Testing six moments of three qubits

X, Y, Z are Pauli matrices. Does any state have these means?
  (a) ⟨X₃⟩ = −0.4, ⟨Z₂⟩ = 0.4, ⟨Z₃⟩ = 0.2, ⟨Z₂Z₃⟩ = 0.4, ⟨Z₁X₂X₃⟩ = 0.4, ⟨Z₁Y₂Y₃⟩ = −0.8
  (b) ⟨X₃⟩ = −0.8, ⟨Z₂⟩ = −0.4, ⟨Z₃⟩ = 0.4, ⟨Z₂Z₃⟩ = −0.2, ⟨Z₁X₂X₃⟩ = 0.4, ⟨Z₁Y₂Y₃⟩ = 0.4
  (c) ⟨X₃⟩ = −0.6, ⟨Z₂⟩ = −0.5, ⟨Z₃⟩ = −0.1, ⟨Z₂Z₃⟩ = 0, ⟨Z₁X₂X₃⟩ = 0.3, ⟨Z₁Y₂Y₃⟩ = 0.8
  (d) ⟨X₃⟩ = 0.1, ⟨Z₂⟩ = −0.6, ⟨Z₃⟩ = 0.3, ⟨Z₂Z₃⟩ = −0.3, ⟨Z₁X₂X₃⟩ = −0.8, ⟨Z₁Y₂Y₃⟩ = −0.6

(a) For A = x₁·Z₁X₂ + x₂·X₃ + x₃·Z₂X₃ + x₄·Z₂Z₃ + x₅·iZ₂Y₃ with real x, every state has ⟨A†A⟩ = xᵀMx ≥ 0. Here Mᵢⱼ is the real part of ⟨Oᵢ†Oⱼ⟩, for the operators O in A:
  M₁₁ = 1; M₁₂ = ⟨Z₁X₂X₃⟩; M₁₃ = 0; M₁₄ = 0; M₁₅ = ⟨Z₁Y₂Y₃⟩
  M₂₂ = 1; M₂₃ = ⟨Z₂⟩; M₂₄ = 0; M₂₅ = −⟨Z₂Z₃⟩
  M₃₃ = 1; M₃₄ = 0; M₃₅ = −⟨Z₃⟩
  M₄₄ = 1; M₄₅ = ⟨X₃⟩
  M₅₅ = 1
With the given numbers, M = [[1, 0.4, 0, 0, −0.8], [0.4, 1, 0.4, 0, −0.4], [0, 0.4, 1, 0, −0.2], [0, 0, 0, 1, −0.4], [−0.8, −0.4, −0.2, −0.4, 1]]. No principal 2 × 2 minor is negative. Completing squares,
  5xᵀMx = (1/5)(5x₄ − 2x₅)² + (1/5)(5x₁ + 2x₂ − 4x₅)² + (1/5)(2x₂ + 5x₃ − x₅)² + (17/5)x₂² + (4/5)x₅².

No square has a negative coefficient, which proves nothing by itself. But the means are those of |↑↑↑⟩ − |↑↑↓⟩ + |↑↓↑⟩ + |↑↓↓⟩ + 2|↓↑↑⟩ − |↓↑↓⟩ − |↓↓↓⟩ (with Z = 1 on ↑), of squared norm 10.

(b) With the given numbers, M = [[1, 0.4, 0, 0, 0.4], [0.4, 1, −0.4, 0, 0.2], [0, −0.4, 1, 0, −0.4], [0, 0, 0, 1, −0.8], [0.4, 0.2, −0.4, −0.8, 1]]. Completing squares,
  5xᵀMx = (1/5)(5x₄ − 4x₅)² + (1/5)(5x₁ + 2x₂ + 2x₅)² + (1/5)(−2x₂ + 5x₃ − 2x₅)² + (1/5)(−3x₂ + x₅)² + (8/5)x₂².

The means pass, and are those of |↑↑↑⟩ − |↑↑↓⟩ − 2|↑↓↑⟩ + |↑↓↓⟩ − |↓↑↑⟩ + |↓↓↑⟩ − |↓↓↓⟩, of squared norm 10.

(c) With the given numbers, M = [[1, 0.3, 0, 0, 0.8], [0.3, 1, −0.5, 0, 0], [0, −0.5, 1, 0, 0.1], [0, 0, 0, 1, −0.6], [0.8, 0, 0.1, −0.6, 1]]. Completing squares,
  10xᵀMx = (2/5)(5x₄ − 3x₅)² + (1/10)(10x₁ + 3x₂ + 8x₅)² + (1/10)(−5x₂ + 10x₃ + x₅)² + (1/660)(66x₂ − 19x₅)² − (427/660)x₅².

The squared forms are independent, so a negative coefficient makes xᵀMx negative for some x, and no state has these means. For example, A = 3Z₁X₂ − X₃ − 2Z₂Z₃ − 3iZ₂Y₃ demands 23 − 6⟨Z₁X₂X₃⟩ − 18⟨Z₁Y₂Y₃⟩ − 6⟨Z₂Z₃⟩ + 12⟨X₃⟩ ≥ 0, but 23 − 6·0.3 − 18·0.8 + 12·(−0.6) = −0.4.

(d) With the given numbers, M = [[1, −0.8, 0, 0, −0.6], [−0.8, 1, −0.6, 0, 0.3], [0, −0.6, 1, 0, −0.3], [0, 0, 0, 1, 0.1], [−0.6, 0.3, −0.3, 0.1, 1]]. Completing squares,
  10xᵀMx = (1/10)(10x₄ + x₅)² + (2/5)(5x₁ − 4x₂ − 3x₅)² + (1/10)(6x₂ − 10x₃ − 3x₅)² + (1/15)(−10x₃ + 9x₅)² − (20/3)x₃².

No state has these means: A = 2Z₁X₂ + 2X₃ + Z₂X₃ + iZ₂Y₃ demands 10 + 8⟨Z₁X₂X₃⟩ + 4⟨Z₁Y₂Y₃⟩ + 4⟨Z₂⟩ − 4⟨Z₂Z₃⟩ − 2⟨Z₃⟩ ≥ 0, but 10 + 8·(−0.8) + 4·(−0.6) + 4·(−0.6) − 4·(−0.3) − 2·0.3 = −0.6.